The terms of spin 1/2 of g⁹ with contact repulsion: a test of Hund's first rule by pair counting

Nine spin-½ fermions occupy the 18 states of one l = 4 shell, without spin–orbit coupling. With n_λ the number of pairs of orbital angular momentum λ,
H = 100 n₀ + 26 n₂ + 16 n₄ + 14 n₆ + 20 n₈,
scaled and rounded from a contact repulsion. Bound E, the lowest of the 570 terms of spin 1/2, and compare it with the term that Hund's rules pick.

Bounds are rounded outwards (lower ones down, upper ones up), and the certificate's collected terms down. Gaps and percentages come from the printed numbers.

Hund's term ¹⁰S occurs once and contains the determinant with m = 4, …, −4 up. That has n₁ = 3, n₃ = 7, n₅ = 11 and n₇ = 15, so E(¹⁰S) = 0. Likewise m = 4, 3, 2, 1, 0 up and m = 4, 3, 2, 1 down is a ²Z state with n₁ = 1/2, n₂ ≈ 0.422, n₃ = 59/22, n₄ ≈ 1.47, n₅ = 179/26, n₆ = 73/22, n₇ ≈ 13.93 and n₈ ≈ 6.79, so, from the unrounded numbers, E ≤ 216.8.

Minimizing ⟨H⟩ over mean n_λ ≥ 0, under conditions that every state obeys, bounds E from below. Of the 36 pairs, spin 1/2 makes Y = n₁ + n₃ + n₅ + n₇ = S(S + 1)/2 + 3·9·7/8 = 24 triplets. So E ≥ 168.0, at n₁ = 24 and n₆ = 12. The squares of the charge and spin multipoles of rank k ≤ 8 can't be negative: G_k = 9 + 2 Σ R_k n_λ ≥ 0 and G′_k = 27 + 2 (Σ_(λ odd) − 3 Σ_(λ even)) R_k n_λ ≥ 0, with the 6j symbol R_k = 9(−1)^λ{4 4 λ; 4 4 k}. With v particles unpaired (the seniority), the quasi-spin Casimir gives n₀ = (9 − v)(11 − v)/36. The levels divide into 1 with v = 1, 19 with v = 3, 116 with v = 5, 264 with v = 7 and 170 with v = 9, so n₀ ≤ 20/9.

Each step imposes the violated condition that raises the bound most. Only the closest runners-up are named, and bounds come from the unrounded minima.
1. G₁ = 9 − (20 n₀ + 19 n₁ + 17 n₂ + 14 n₃ + 10 n₄ + 5 n₅ − n₆ − 8 n₇ − 16 n₈)/10 is −35.4 there. Imposing G₁ ≥ 0 gains nothing, but moves the minimum to n₅ = 294/13, n₆ = 12 and n₇ = 18/13.
2. G₂ = 9 + (1540 n₀ + 1309 n₁ + 883 n₂ + 334 n₃ − 230 n₄ − 665 n₅ − 791 n₆ − 392 n₇ + 784 n₈)/770 is −23.6 there. Imposing G₂ ≥ 0 gains nothing, but moves the minimum to n₁ = 8, n₅ = 6, n₆ = 12 and n₇ = 10.
3. G₃ = 9 − (770 n₀ + 539 n₁ + 167 n₂ − 191 n₃ − 365 n₄ − 245 n₅ + 119 n₆ + 392 n₇ − 196 n₈)/385 is −12.3 there. Imposing G₃ ≥ 0 gives E ≥ 172.1, at n₁ = 1.052, n₃ ≈ 12.54, n₆ ≈ 11.32, n₇ = 229/22 and n₈ = 0.684. In its place, G′₅ (which was −15) would give 169.2.
4. G′₄ = 27 − (6006 n₀ − 1001 n₁ − 897 n₂ + 949 n₃ − 1401 n₄ − 581 n₅ + 2163 n₆ + 784 n₇ + 588 n₈)/1001 is −17 there. Imposing G′₄ ≥ 0 gives E ≥ 177.4, at n₁ ≈ 1.55, n₃ ≈ 9.19, n₄ ≈ 4.61, n₆ ≈ 7.35, n₇ ≈ 13.26 and n₈ ≈ 0.0472. In its place, G₇ (which was −1.9) would give 173.5.
5. G₄ = 9 + (2002 n₀ + 1001 n₁ − 299 n₂ − 949 n₃ − 467 n₄ + 581 n₅ + 721 n₆ − 784 n₇ + 196 n₈)/1001 is −5.4 there. Imposing G₄ ≥ 0 gives E ≥ 177.6, at n₁ = 183/80, n₃ ≈ 8.17, n₄ ≈ 3.26, n₅ ≈ 1.88, n₆ ≈ 8.21, n₇ ≈ 11.66 and n₈ ≈ 0.527.
Now all 17 hold. For a certificate, subtract the conditions with rounded multipliers, collect terms, and give all 36 pairs the lowest coefficient:
H ≥ H − 1.24 G₁ − 1.39 G₂ − 0.974 G₃ − 0.328 G′₄ − 0.0343 G₄ + 15.3 (Y − 24)
≥ −408.801 + 103.547 n₀ + 16.294 n₁ + 26.652 n₂ + 16.293 n₃ + 16.288 n₄ + 16.290 n₅ + 16.289 n₆ + 16.291 n₇ + 16.290 n₈
≥ −408.801 + 36·16.288 ≥ 177.5. The unrounded certificate, which isn't printed, proves the stronger 177.6.

The best S = 1/2 vector in 1,070 determinants, with n_λ ≈ 2×10⁻⁶, 2.71, 0.55, 5.57, 2.90, 6.12, 6.03, 9.61, 2.53, gives E ≤ 195.6. Its excess of 18.1 over 177.5 comes from the certificate's terms (multiplier times value in the unrounded state), led by 10.364·0.549 for n₂ (31%), 0.974·4.02 for G₃ (22%), 0.328·10.5 for G′₄ (19%), 1.39·1.98 for G₂ (15%) and 1.24·1.50 for G₁ (10%). The linear program (2 ms) leaves a gap of 9.2% of 195.6, that vector's distance to ¹⁰S. For O cubic in the fermion operators, O†O + OO† ≥ 0 has no three-body part. These T1 and T2 conditions (0.1 s) raise the bound to 189.7 (gap 3.0%).
So 189.7 ≤ E − E(¹⁰S) ≤ 195.6, with the lower bound from the run with T1 and T2, whose own certificate isn't printed. The terms of spin 1/2 obey Hund's first rule, as the sum rules already show.

Lower and upper bounds on the lowest term of each spin, measured from ¹⁰S:
S | how many | linear program | + T1, T2 | at most
9/2 | 1 | 0.0 | 0.0 | 0.0
7/2 | 8 | 65.1 | 71.1 | 73.8
5/2 | 95 | 116.4 | 126.4 | 131.1
3/2 | 396 | 154.7 | 166.0 | 170.8
1/2 | 570 | 177.6 | 189.7 | 195.6
The ground state has S = 9/2, and a change of spin costs at least 71.1.